Intermediate Hamiltonians for the Hellmann pseudopotential

In the continuum in three dimensions, H = −½∇² + V(r) in atomic units, with V(r) = −1/r + 5e^(−0.5r)/r. Bound the lowest level E with ℓ = 2 and with ℓ = 3, by splitting off a solvable Coulomb Hamiltonian H₀ and projecting the rest on N functions. Errors, in brackets, are relative to the binding energy.

Bounds are rounded outwards (lower ones down, upper ones up), and the Sturmians' κ and Z in the safe direction. Errors come from the printed numbers.

Write H = H₀ + W with W > 0. By Cauchy–Schwarz, W ≥ Σ|i⟩(B⁻¹)ᵢⱼ⟨j| for any N functions, where Bᵢⱼ = ⟨i|1/W|j⟩. Bazley takes H₀'s lowest eigenstates, so the levels are bounded below by those of an N×N matrix, but capped at the first level of H₀ that is left out. Ritz's upper bound uses ⟨i|W|j⟩ in place of B⁻¹. Integrals and eigenvalues are enclosed in interval arithmetic, and errors are measured from the middle of a validated node count's interval. The tables give that matrix's lowest eigenvalue, the cap, and the resulting bounds.

For ℓ = 2, −0.046941653 < E < −0.046941652, and the next level is between −0.02723120 and −0.02723119. The base potential −1.05/r leaves W = 0.05/r + 5e^(−0.5r)/r. H₀'s levels begin −49/800, −441/12800 and −0.02205, and its first two reduced radial functions are r³e^(−7r/20) and (1 − 7r/80)r³e^(−21r/80). In the first, ⟨1/W⟩ ≈ 129.6309, whose inverse 0.00771421 replaces ⟨W⟩ = 25814047/895795200 ≈ 0.0288169. For N = 2, with normalized functions, B ≈ [[129.631, −89.0196], [−89.0196, 382.958]] and B⁻¹ ≈ [[0.00917952, 0.00213380], [0.00213380, 0.00310726]].
N | matrix's lowest | cap | lower | Ritz | lower, next level
1 | −0.05354 | −441/12800 | −0.0536 (14%) | −0.0324 (31%) | −0.0345 (27%)
2 | −0.05229 | −0.02205 | −0.0523 (11%) | −0.0440 (6.3%) | −0.0312 (15%)
3 | −0.05176 | −49/3200 | −0.0518 (10%) | −0.0447 (4.8%) | −0.0307 (13%)
4 | −0.05148 | −9/800 | −0.0515 (9.7%) | −0.0451 (3.9%) | −0.0305 (12%)
6 | −0.05120 | −49/7200 | −0.0512 (9.1%) | −0.0453 (3.5%) | −0.0303 (11%)

The deeper base −1.7/r, tuned for N = 6, has the levels −289/1800, −289/3200 and −0.0578. In its lowest state, ⟨1/W⟩ ≈ 6.79739, whose inverse 0.147115 replaces ⟨W⟩ ≈ 0.237630. For N = 2, with normalized functions, B ≈ [[6.797390, −3.430315], [−3.430315, 17.02836]] and B⁻¹ ≈ [[0.163764, 0.0329897], [0.0329897, 0.0653712]].
N | matrix's lowest | cap | lower | Ritz | lower, next level
1 | −0.01344 | −289/3200 | −0.0904 (93%) | 0.078 (266%) | −0.0904 (232%)
2 | −0.046733 | −0.0578 | −0.0578 (23%) | −0.04608 (1.8%) | −0.0578 (112%)
3 | −0.04694602 | −289/7200 | −0.0469461 (0.0095%) | −0.046927 (0.031%) | −0.0402 (48%)
4 | −0.04694435 | −289/9800 | −0.0469444 (0.0059%) | −0.0469378 (0.0082%) | −0.0295 (8.3%)
6 | −0.04694293 | −289/16200 | −0.0469430 (0.0029%) | −0.04694067 (0.0021%) | −0.0272337 (0.0092%)
The cap sets the lower bound on E at N = 1 and 2.

Bound Coulomb states are not complete, but the Sturmians Sₙ, which are r³ e^(−κr) times Laguerre polynomials orthonormal in the weight 1/r, are. With a base −Z/r, they make H₀ + ½κ² diagonal, with entries κ(n + 3) − Z for n = 0, 1, …. Projecting W on Sₙ/r then proves E ≥ −½κ² if that diagonal plus B⁻¹ is positive, and no omitted entry is negative. Any Z ≥ 1 keeps W positive, and Z is taken about as large as the omitted entries allow. The Ritz column uses its own κ, at which −½κ² is its result. For N = 1, κ = 0.3077 and Z = 1.22 give the entries −0.2969 and 0.0108, and B⁻¹ ≈ 0.296923 lifts the first to 0.000023. For N = 2, κ = 0.306479 and Z = 1.53 give the entries −0.610563, −0.304084 and 0.002395. Then B ≈ [[1.59798293, −0.262688434], [−0.262688434, 1.55682652]], and the sum [[0.03307902, 0.1086038], [0.1086038, 0.3565734]] has determinant 3.1×10⁻⁷.
N | κ | Z | lower | Sturmian Ritz | time
1 | 0.3077 | 1.22 | −0.04734 (0.85%) | −0.0426 (9.2%) | 50 ms
2 | 0.306479 | 1.53 | −0.046965 (0.050%) | −0.04657 (0.79%) | 0.1 s
3 | 0.30642 | 1.83 | −0.0469467 (0.011%) | −0.046909 (0.070%) | 0.2 s
4 | 0.3064127 | 2.1 | −0.0469444 (0.0059%) | −0.0469340 (0.016%) | 0.3 s
6 | 0.3064057 | 2.7 | −0.04694223 (0.0012%) | −0.0469364 (0.011%) | 0.4 s
From below, six Sturmians beat the best result with six bound states.

For ℓ = 3, −0.0303648248 < E < −0.0303648247, and the next level is between −0.019424 and −0.019423. With the base −1.05/r, H₀'s levels begin −441/12800, −0.02205 and −49/3200, and its first two reduced radial functions are r⁴e^(−21r/80) and (1 − 21r/400)r⁴e^(−21r/100). In the first, ⟨1/W⟩ ≈ 320.079, whose inverse 0.00312423 replaces ⟨W⟩ ≈ 0.00483551. For N = 2, with normalized functions, B ≈ [[320.0788, −116.0787], [−116.0787, 589.5223]] and B⁻¹ ≈ [[0.00336448, 0.000662477], [0.000662477, 0.00182673]].
N | matrix's lowest | cap | lower | Ritz | lower, next level
1 | −0.031329 | −0.02205 | −0.03133 (3.2%) | −0.02961 (2.5%) | −0.0221 (14%)
2 | −0.031129 | −49/3200 | −0.03113 (2.5%) | −0.02999 (1.2%) | −0.02019 (3.9%)
3 | −0.031056 | −9/800 | −0.03106 (2.3%) | −0.03006 (1.0%) | −0.02005 (3.2%)
4 | −0.031019 | −441/51200 | −0.03102 (2.2%) | −0.03010 (0.87%) | −0.02000 (3.0%)
6 | −0.030981 | −0.0055125 | −0.03099 (2.1%) | −0.03013 (0.77%) | −0.01995 (2.7%)

The deeper base −2.2/r, tuned for N = 6, has the levels −0.15125, −0.0968 and −121/1800. In its lowest state, ⟨1/W⟩ ≈ 6.27673, whose inverse 0.159319 replaces ⟨W⟩ ≈ 0.199313. For N = 2, with normalized functions, B ≈ [[6.276732, −2.257517], [−2.257517, 11.73174]] and B⁻¹ ≈ [[0.171165, 0.0329369], [0.0329369, 0.0915768]].
N | matrix's lowest | cap | lower | Ritz | lower, next level
1 | 0.00807 | −0.0968 | −0.0968 (219%) | 0.0481 (258%) | −0.0968 (398%)
2 | −0.02791 | −121/1800 | −0.0673 (122%) | −0.0262 (14%) | −0.0673 (246%)
3 | −0.0303212 | −121/2450 | −0.0494 (63%) | −0.030271 (0.31%) | −0.0494 (154%)
4 | −0.0303648526 | −121/3200 | −0.0379 (25%) | −0.03036455 (0.00090%) | −0.0379 (95%)
6 | −0.0303648773 | −0.0242 | −0.030364878 (0.00018%) | −0.030364733 (0.00030%) | −0.0242 (25%)
The cap sets the lower bound on E at N = 1, 2, 3 and 4.

With Sturmians, the entries are κ(n + 4) − Z. For N = 1, κ = 0.24678 and Z = 1.23 give the entries −0.24288 and 0.0039, and B⁻¹ ≈ 0.2428827 lifts the first to 2.7×10⁻⁶. For N = 2, κ = 0.246518 and Z = 1.47 give the entries −0.483928, −0.23741 and 0.009108. Then B ≈ [[2.0631497, −0.085017499], [−0.085017499, 2.0003618]], and the sum [[0.00161817, 0.0206362], [0.0206362, 0.263377]] has determinant 3.4×10⁻⁷.
N | κ | Z | lower | Sturmian Ritz | time
1 | 0.24678 | 1.23 | −0.030451 (0.28%) | −0.03012 (0.81%) | 40 ms
2 | 0.246518 | 1.47 | −0.030386 (0.070%) | −0.030267 (0.32%) | 0.1 s
3 | 0.246454 | 1.72 | −0.0303698 (0.016%) | −0.030326 (0.13%) | 0.2 s
4 | 0.2464383 | 1.97 | −0.0303660 (0.0039%) | −0.030352 (0.042%) | 0.3 s
6 | 0.24643427 | 2.4 | −0.030364925 (0.00033%) | −0.03036397 (0.0028%) | 0.5 s
From below, these Sturmians don't beat the best result with six bound states.